Casimir inequalities for the spin-(1, ½, ½) Heisenberg three-leg ladder

Each cell n ∈ ℤ has spins aₙ, bₙ and cₙ of lengths 1, ½ and ½ (ħ = 1), and

H = Σₙ [aₙ·aₙ₊₁ + bₙ·bₙ₊₁ + cₙ·cₙ₊₁ + aₙ·bₙ + bₙ·cₙ].

Bound the ground-state energy per cell, e, in exact rationals by adding angular momenta.

Bounds and percentage ranges are rounded outwards (lower ends down, upper ends up), but a fraction's decimal after ≈ is rounded to the nearest. The gap and percentages come from the printed bounds.

Averaged over n, let x = ⟨aₙ·aₙ₊₁⟩, y = ⟨bₙ·bₙ₊₁⟩, z = ⟨cₙ·cₙ₊₁⟩, u = ⟨aₙ·bₙ⟩ and v = ⟨bₙ·cₙ⟩, so that e = x + y + z + u + v. A block here is two groups of spins, with one coupling inside each and one between them. The pairs in a group of total length A add up to [A(A + 1) − Σs(s + 1)]/2, and groups of lengths A ≥ B have a scalar product in [−B(A + 1), AB]. A block's lowest level is a linear inequality on the means, and a linear program combines these.

Single bonds give x ≥ −2, y ≥ −3/4, z ≥ −3/4, u ≥ −1 and v ≥ −3/4, so e ≥ −2 − 3/4 − 3/4 − 1 − 3/4 = −21/4 = −5.25.

Blocks of three spins:
- a₂·(a₁ + a₃) ≥ −1×(2 + 1), so x ≥ −3/2 (the last optimum had −2).
- b₂·(b₁ + b₃) ≥ −½×(1 + 1), so y ≥ −1/2 (was −3/4).
- c₂·(c₁ + c₃) ≥ −½×(1 + 1), so z ≥ −1/2 (was −3/4).
- b₁·(a₁ + c₁) ≥ −½×(3/2 + 1), so u + v ≥ −5/4 (was −7/4).
Then e = x + y + z + (u + v) ≥ −3/2 − 1/2 − 1/2 − 5/4 = −15/4 = −3.75. An optimal point is x = −3/2, y = −1/2, z = −1/2, u = −3/4, v = −1/2.

Blocks of four spins:
- a₂·(a₁ + b₂ + a₃) ≥ −1×(5/2 + 1), so 2x + u ≥ −7/2 (was −15/4).
- b₂·(b₁ + a₂ + b₃) ≥ −½×(2 + 1), so 2y + u ≥ −3/2 (was −7/4).
- b₁·(a₁ + c₁ + b₂) ≥ −½×(2 + 1), so y + u + v ≥ −3/2 (was −7/4).
- b₂·(b₁ + c₂ + b₃) ≥ −½×(3/2 + 1), so 2y + v ≥ −5/4 (was −3/2).
- c₂·(c₁ + b₂ + c₃) ≥ −½×(3/2 + 1), so 2z + v ≥ −5/4 (was −3/2).
Then e = (1/2)(2x + u) + (1/6)(2y + u) + (1/3)(y + u + v) + (1/6)(2y + v) + (1/2)(2z + v) ≥ −7/4 − 1/4 − 1/2 − 5/24 − 5/8 = −10/3 ≈ −3.3333. An optimal point is x = −17/12, y = −5/12, z = −5/12, u = −2/3, v = −5/12.

Blocks of five spins:
- b₂·(b₁ + a₂ + c₂ + b₃) ≥ −½×(5/2 + 1), so 2y + u + v ≥ −7/4 (was −23/12).
Then e = (1/2)(2x + u) + (1/2)(2y + u + v) + (1/2)(2z + v) ≥ −7/4 − 7/8 − 5/8 = −13/4 = −3.25. An optimal point is x = −3/2, y = −1/4, z = −1/4, u = −1/2, v = −3/4. Such blocks of six gain nothing in x, y, z, u and v alone.

All two-group blocks of up to six among seven consecutive spins (ordered a₁, b₁, c₁, a₂, …), with 15 unknowns, stay at −13/4.

From above, take products of blocks in which two groups at full length are coupled to their least total spin. The projection theorem gives the moments, and a bond between blocks has their product. Periods of 1, 2 and 3 cells were searched.
- Single spins, repeated every two cells: point a₁, c₁, b₂ up and b₁, a₂, c₂ down. Then x = −1, y = −1/4, z = −1/4, u = −1/2 and v = −1/4, so e ≤ −9/4 = −2.25.
- Pairs: nothing lower was found.
- Up to five spins, repeated every two cells: couple b₁ + a₂ + c₂ (spin 2) with b₂ to total spin 3/2, pointing down, so that, for example, ⟨a₂·b₂⟩ = −3/4, ⟨b₁·b₂⟩ = −3/8, ⟨aᶻ₂⟩ = −9/10, ⟨bᶻ₁⟩ = −9/20 and ⟨bᶻ₂⟩ = 3/10; point a₁, c₁ up. Then x = −9/10, y = (−3/8 − 27/200)/2 = −51/200, z = −9/40, u = (−9/20 − 3/4)/2 = −3/5 and v = (−9/40 − 3/8)/2 = −3/10, so e ≤ −57/25 = −2.28.

Numerically, locally translation-invariant density matrices on 9 spins certify e ≥ −3.123 (0.7 s for the best cluster tried), and a matrix-product state of bond dimension 32 certifies e ≤ −2.968 (2 s). The gap between the rational bounds −13/4 and −57/25 is 0.970, about 33% of |e| ≈ 2.968. By the numerical bounds, the rational lower bound's own error is 13 to 30% of that gap.

The matrix-product state has x = −1.285, y = −0.307, z = −0.384, u = −0.652 and v = −0.341 (uncertified). Its excess over −13/4, which includes its own error, is the sum of each inequality's slack times its multiplier:

inequality | slack | multiplier | product
2x + u ≥ −7/2 | 0.278 | 1/2 | 0.139
2y + u + v ≥ −7/4 | 0.143 | 1/2 | 0.072
2z + v ≥ −5/4 | 0.141 | 1/2 | 0.071

These products, from the rounded means, add up to 0.282.

With coupling J on the v bonds, e = x + y + z + u + Jv. The inequalities above give:

J | optimal x, y, z, u, v | e ≥
0 to 1 | −5/4, −1/4, −1/2, −1, −1/4 | −3 − (1/4)J
1 to 4 | −3/2, −1/4, −1/4, −1/2, −3/4 | −5/2 − (3/4)J